The order of 2 forms of S₃, by two-sided energy bounds

A. S₃ lies in the yz plane, with z pointing from S along the bisector of its two equal bonds. It has S–S′ = 1.95 Å and ∠S′SS′ = 118°. Its state is the lowest ¹A₁ in C₂v, from 8a₁² 6b₂² 9a₁² 7b₂² 10a₁² 3b₁² 8b₂² 11a₁² 2a₂².
B. S₃ is an equilateral triangle in the yz plane with a vertex on the z axis. It has S–S = 2.12 Å. Its state is the lowest ¹A₁ in C₂v, from 4a₁′² 5e′⁴ 5a₁′² 2a₂″² 6e′⁴ 2e″⁴.

At each geometry Ĥ is the Coulomb Hamiltonian of 18 electrons (30 more are frozen) in 12 orbitals: the highest occupied orbitals of restricted Hartree–Fock in cc-pVTZ, and the virtual combinations that complete the STO-3G space by largest overlap. Its rounded integrals define a finite-basis problem, not the continuum one. Bound the energy differences, in mEh, from k Lanczos steps on each Hartree–Fock (HF) determinant. Bounds are rounded outwards. Widths are taken from the printed bounds; other table entries, intermediate steps and diagnostics use unrounded values.

As exceptions, Ritz differences, bounds on differences and percentages based on them come from bounds that are already rounded.

Count each spectrum from its own HF energy (−1192.595 Eh for A), so that the first Lanczos element is a₁ = 0. Later diagonal elements are a_k, and off-diagonal ones b_k. β is the second level rounded down, proved by an untimed Cholesky factorization of the whole matrix with its lowest state lifted. Percentages are the largest uncertified weights of excitations.
form | HF energy | states | second level | β | largest part of b₁² | b₁ | a₂ | b₂
A | 0 | 4067 | 52% 11a₁² → 4b₁² | 118 | 10% 7b₂ 3b₁ → 4b₁ 9b₂ | 331.26 | 1307.91 | 644.45
B | −13.41843 | 4067 | 39% 2e″² → 2a₂′² | 238 | 19% 5a₁′ 6e′ → 2a₂′ 7e′ | 292.99 | 1217.44 | 534.57

The lowest Ritz value U is an upper bound, and Temple's U − σ²/(β − U) a lower one. Lehmann's, the best from the same moments, is the lowest level after adding the diagonal element that makes β an eigenvalue. Take k = 2. For A, U = 1307.91/2 − √(1307.91²/4 + 331.26²) ≈ −79.11, with the residual σ = 644.45×79.11/√(331.26² + 79.11²) = 149.70, so Temple gives −79.11 − 149.70²/197.11 ≈ −192.9. Lehmann's extra element is 118 + 644.45²/(1307.91 − 118 + 331.26²/118) = 313.9, which gives −174.0. For B, U = 1217.44/2 − √(1217.44²/4 + 292.99²) ≈ −66.84, with the residual σ = 534.57×66.84/√(292.99² + 66.84²) = 118.90, so Temple gives −66.84 − 118.90²/304.84 ≈ −113.3. Lehmann's extra element is 238 + 534.57²/(1217.44 − 238 + 292.99²/238) = 451.2, which gives −106.0.

To enclose the difference between B and A (uncertified, 9.038), start from that of the HF energies, add a bound on the first one's correlation energy, and subtract the opposite bound on the second's. The correlation energies shown use Lehmann's bound:
k | ms | correlation, A | correlation, B | Ritz difference (no bound) | Temple | Lehmann | width/difference
1 | 23 | [−930.0, 0] | [−360.7, 0] | −13.4 | [−374.2, 916.6] | [−374.2, 916.6] | 140
2 | 45 | [−174.0, −79.1] | [−106.0, −66.8] | −1.1 | [−47.7, 112.7] | [−40.4, 93.8] | 15
3 | 67 | [−116.0, −91.7] | [−82.3, −74.9] | 3.38 | [−6.4, 38.4] | [−4.1, 27.7] | 3.5
4 | 89 | [−104.6, −95.6] | [−78.1, −76.4] | 5.78 | [3.3, 21.9] | [4.0, 14.8] | 1.2
6 | 130 | [−100.3, −98.2] | [−77.02, −76.87] | 7.91 | [7.66, 13.42] | [7.76, 10.02] | 0.25
8 | 180 | [−99.53, −99.10] | [−76.928, −76.914] | 8.77 | [8.745, 10.178] | [8.753, 9.198] | 0.049
10 | 230 | [−99.414, −99.329] | [−76.921, −76.919] | 8.99 | [8.987, 9.276] | [8.989, 9.077] | 0.0097
12 | 270 | [−99.385, −99.367] | [−76.921, −76.919] | 9.03 | [9.027, 9.075] | [9.027, 9.048] | 0.0023

Against the uncertified −99.38 and −76.92, the printed upper bounds at k = 4 are off by 3.78 and 0.52, which cancel to 3.26 in their difference. In the enclosure they add, along with Lehmann's 5.22 and 1.18, to 10.7 before its own rounding. The first row to prove that B lies above A is k = 4. Hartree–Fock has them the other way round, by 13.4.

form | largest weights (uncertified) | correlation, k = 12 | above A | kJ/mol | CCSD(T), kJ/mol
A | 89% RHF and 3.6% 2a₂² → 4b₁² | [−99.385, −99.367] | 0 | 0 | 0
B | 93% RHF and 1.4% 5a₁′ 6e′ → 2a₂′ 7e′ | [−76.921, −76.919] | [9.027, 9.048] | [23.70, 23.76] | 18.2

No other symmetry of the same spin in this space falls below these bounds. The last column, uncertified, correlates the valence electrons in all of cc-pVTZ. It puts B 23% below the middle of its interval, an effect of the small space that the bounds do not cover.